Relaxation rate of a birth–death process with cooperatively repressed production

A count n = 0, 1, 2, … rises by one at rate b(n) = 2n + 10/(n² + 16) (division + cooperatively repressed production) and falls by one at rate d(n) = 0.5n(n + 3) (recombination with an excess partner). Bound the generator's gap Δ, with no cut-off on n.

Bounds are rounded outwards (lower ones down, upper ones up), and the constant B in Hardy's inequality is rounded up. Percentages come from the printed bounds.

For any observable f, the differences f(n+1) − f(n) decay under a tridiagonal matrix whose row n is −d(n), a(n) = b(n) + d(n+1), −b(n+1). Constants drop out, so its lowest level is Δ. A positive trial vector with successive ratios v(n) gives Chen's Barta-type bound Δ ≥ inf κ(n), κ = a(n) − d(n)/v(n−1) − b(n+1)v(n).
With v = 1, κ = (n⁵ + 2n⁴ + 33n³ + 32n² + 292n + 10)/[(n² + 2n + 17)(n² + 16)], and runs 5/136, 37/34, 2.1, 3.0875, 4.07, 5.05, …. Its least value is at n = 0, so Δ ≥ 5/136.

From π(n+1)/π(n) = b(n)/d(n+1), the equilibrium π runs 0.619, 0.193, 0.100, 0.050, 0.023, 0.0095, 0.0036, …, with median 0. Hardy's inequality gives Δ ≥ 1/(4B), where B is the largest product of a tail's probability and the resistance Σ1/(πb) between it and the median. From the unrounded π, the largest is 0.381 × 2.59 for n ≥ 1. So Δ ≥ 1/(4 × 0.987) ≥ 0.253.

To force κ ≥ x, take p(n) = b(n+1)v(n) from the pivots p(n) = a(n) − x − b(n)d(n)/p(n−1):
n | b | d | a | p at x = 1.17, rounded down | at 1.19, up
0 | 0.625 | 0 | 2.625 | 1.45 | 1.44
1 | 44/17 | 2 | 129/17 | 2.84 | 2.81
2 | 4.5 | 5 | 13.5 | 4.4 | 4.31
3 | 6.4 | 9 | 20.4 | 6.13 | 5.85
4 | 8.3125 | 14 | 28.3125 | 8.15 | 7.23
5 | 420/41 | 20 | 1527/41 | 10.9 | 7.72
6 | 317/26 | 27 | 1227/26 | 15.8 | 3.37
7 | 184/13 | 35 | 756/13 | – | −90
As p(6) ≥ b(7), continue with v = 1. Then κ(7 + j) − 1.17 ≥ (100j⁵ + 3583j⁴ + 54390j³ + 431127j² + 1781280j + 3046600)/[100(j² + 14j + 65)(j² + 16j + 80)] ≥ 0, so Δ ≥ 1.17. The pivot −90 shows that a finite block has a level at or below 1.19, so Δ ≤ 1.19.

The same two tests, with x optimized:
pivots kept | tail v | Δ ≥ | Δ ≤ | width over the best upper bound | seconds
2 | 1 | 0.569 | 1.74 | 99% | 0.2
3 | 1 | 0.917 | 1.43 | 43% | 0.2
5 | 1 | 1.151 | 1.223 | 6.1% | 0.2
7 | 1 | 1.1780 | 1.1857 | 0.65% | 0.2
9 | 1 | 1.18018 | 1.18082 | 0.054% | 0.2
10 | 1 | 1.18030 | 1.18047 | 0.014% | 0.2
12 | 1 | 1.18033 | 1.18035 | 0.0017% | 0.2

So 1.18033 ≤ Δ ≤ 1.18035, a width of 0.0017% of the upper bound. Hardy reaches 21% of that bound, and v = 1 reaches 3.1%. The test function n has ⟨b⟩/Var n ≈ 2.017/1.364, about 1.25 times that bound (uncertified).